Boundary terms in a cluster bound for the spinless t–V model on the checkerboard lattice at n = 1/2

Spinless fermions move on an infinite two-dimensional lattice with sites A and B in each cell. Each cell's bonds, with the far end's cell offset in brackets, are of two types:
  α (sides): A–B, A–B(1,0), B–A(0,1), A–B(1,−1)
  β (diagonals): A–A(1,0), B–B(0,1)
Each site has six bonds.

  H = Σ_bonds [−t T_ij + V q_i q_j],

with T_ij = c†_i c_j + h.c. and q_i = n_i − ½. Here t = 1 and V = −0.5. There are n = 1/2 fermions per site, or 1 per cell, and e is the ground-state energy per site.

Take the cluster A01 B01 A02 B10 A11 B11 A12 B12, with sites numbered 1 to 8 in that order. Sites are named by position, so B10 is site B of cell (1,0). Which equalities between the means of equivalent operators raise its lower bound on e most, once the weights of H's own terms are optimized?

Bounds are rounded outwards (lower ones down, upper ones up). Gaps and percentages come from the printed numbers.

Averaging a ground state over the lattice's symmetries keeps its energy and gives equivalent terms equal means. All sites are equivalent. So if a cluster operator h has the same total coefficient, for each type of term, as one cell of H − μ Σ q_i, then 2e = ⟨h⟩, which is at least the lowest level λ of h over all sectors of particle number. Each bound has its own best μ, and a cluster's means refer to a mixture of the lowest states of h with the right density. The cluster has the bonds α 12 14 16 23 36 38 45 56 67 78, β 15 37 46 68. Equal weights give
  h = −0.4(T_12 + T_14 + T_16 + T_23 + T_36 + T_38 + T_45 + T_56 + T_67 + T_78) − 0.5(T_15 + T_37 + T_46 + T_68) − 0.2(q_1 q_2 + q_1 q_4 + q_1 q_6 + q_2 q_3 + q_3 q_6 + q_3 q_8 + q_4 q_5 + q_5 q_6 + q_6 q_7 + q_7 q_8) − 0.25(q_1 q_5 + q_3 q_7 + q_4 q_6 + q_6 q_8) − μ[0.25(q_1 + q_2 + q_3 + q_4 + q_5 + q_6 + q_7 + q_8)],
and e ≥ −1.15489 at μ ≈ 1.48. The largest sector has 70 states. Some of the means that should agree are (uncertified)
  T_12 0.580, T_14 0.353, T_16 0.241, T_45 0.437, T_56 0.280;
  q_1 q_2 −0.092, q_1 q_4 0.009, q_1 q_6 0.029, q_4 q_5 0.023, q_5 q_6 0.051;
  T_15 0.441, T_46 0.325;
  q_1 q_5 −0.006, q_4 q_6 0.051;
  q_1 −0.023, q_2 0.196, q_4 −0.027, q_5 −0.039, q_6 −0.017.
The optimized weights, at μ = 1.32, round to
  h = −0.19(T_12 + T_23)/2 − 0.7(T_14 + T_38)/2 − 1.32(T_16 + T_36)/2 − 0.63(T_45 + T_78)/2 − 1.16(T_56 + T_67)/2 − 0.71(T_15 + T_37)/2 − 1.29(T_46 + T_68)/2 − 0.29(q_1 q_2 + q_2 q_3)/2 − 0.01(q_1 q_4 + q_3 q_8)/2 − 1.05(q_1 q_6 + q_3 q_6)/2 − 0.07(q_4 q_5 + q_7 q_8)/2 − 0.58(q_5 q_6 + q_6 q_7)/2 − 0.05(q_1 q_5 + q_3 q_7)/2 − 0.95(q_4 q_6 + q_6 q_8)/2 − 0.66(q_1 + q_3)/2 + 0.02 q_2 − 0.68(q_4 + q_8)/2 − 0.66(q_5 + q_7)/2 − 0.66 q_6.
With 0, 1, 2, … fermions the lowest levels are about 0.57, −1.18, −2.073, −2.072, −2.058, −2.069, −2.068, −2.069, −2.070. The proved minimum gives e ≥ −2.07301/2 ≥ −1.03651. A separate certificate, not shown, has less rounded coefficients, and its own minimum over all particle numbers gives −1.03559.

Upper bounds come from trial states. Uncorrelated sites, filled at random, have energy 0. A Hartree–Fock state with about equal densities on all sites gives e ≤ −0.95772. Separate strips holding 13/15 of the bonds, in matrix-product states of bond dimension 50, give e ≤ −0.90589. A gap is the distance from a lower bound to −0.95772, relative to the energy 0.95772 gained over the uncorrelated sites.

If operators F and G are equivalent in the lattice, a multiple of F − G may be added to h, and the best one forces ⟨F⟩ = ⟨G⟩. Below, operators are averaged over the permutations generated by (1 3)(4 8)(5 7). For the five types of operator whose means disagree most, among simple ones on up to three orbitals, imposing just the most violated relation gives
  T_13 − T_57, with mean 0.073: e ≥ −1.03522;
  q_2 T_56 − q_5 T_78, with mean 0.072: e ≥ −1.03306;
  T_47 − T_18, with mean 0.066: e ≥ −1.03523;
  q_4 T_16 − q_5 T_14, with mean 0.053: e ≥ −1.02924;
  q_1 T_46 − q_4 T_15, with mean 0.052: e ≥ −1.02992.
Each step below makes such trials and keeps the best, reoptimizing all coefficients. An arrow is a translation, and ~ another symmetry.
step | F | G | their sites | ⟨F⟩, ⟨G⟩ before | both after | lower bound | its rise as a share of the starting gap
1 | q_4 T_16 | q_5 T_14 | B10 A01 B11 ~ A11 A01 B10 | −0.095, −0.148 | −0.105 | −1.02924 | 8.2%
2 | T_24 | T_17 | B01 B10 ~ A01 A12 | −0.027, −0.271 | −0.164 | −1.02903 | 0.3%
3 | q_4 T_35 | q_4 T_17 | B10 A02 A11 ~ B10 A01 A12 | 0.046, 0.008 | 0.048 | −1.02888 | 0.2%
4 | q_4 T_56 | q_1 T_45 | B10 A11 B11 ~ A01 B10 A11 | −0.096, −0.116 | −0.102 | −1.02769 | 1.5%
5 | q_2 T_45 | q_5 T_38 | B01 B10 A11 ~ A11 A02 B12 | −0.018, −0.059 | −0.062 | −1.02769 | 0%
6 | q_1 T_26 | q_2 T_13 | A01 B01 B11 ~ B01 A01 A02 | −0.064, −0.081 | −0.066 | −1.02766 | 0.04%

At step 4 the largest mismatch, 0.033 between T_25 and T_47, would have gained almost nothing, against 0.00119 for the one kept.

Optimizing the weights of H's terms imposes 14 relations and gives −1.03559. Whole families add to that:
family | more relations | lower bound | share of that gap closed
+ q_k T_ij | 52 | −1.02656 | 12%
+ q_k q_i q_j | 17 | −1.02836 | 9.3%
+ q_i q_j | 5 | −1.03334 | 2.9%
+ T_ij | 5 | −1.03448 | 1.4%
+ the families on up to two orbitals together | 10 | −1.03296 | 3.4%
+ the families on up to three orbitals together | 79 | −1.02651 | 12%
The single families' largest mismatches at the optimized weights are q_2 T_56 −0.031 against q_5 T_78 −0.103; q_1 q_4 q_5 0.063 against q_1 q_4 q_6 0.041; q_5 q_7 0.088 against q_2 q_6 0.041; T_13 −0.016 against T_57 −0.089.
The last row took 3 s from a warm start, and the six chosen relations reach 87% of its gain over their starting point.

The gap 0.06879 of the best bound splits among the terms of H by the difference of their uncertified means:
term | coefficient per site | mean in the bound | in the best trial state | part of the gap
T_ij on α bonds | −2 | 0.3324 | 0.3573 | −0.050
q_i q_j on α bonds | −1 | 0.0186 | −0.0319 | 0.051
T_ij on β bonds | −1 | 0.3337 | 0.2853 | 0.048
q_i q_j on β bonds | −0.5 | 0.0187 | −0.0204 | 0.020

Result: −1.02651 ≤ e ≤ −0.95772, a gap of 7.2%. The lower bound comes from adding the families on up to three orbitals together, by a separate certificate that is not shown.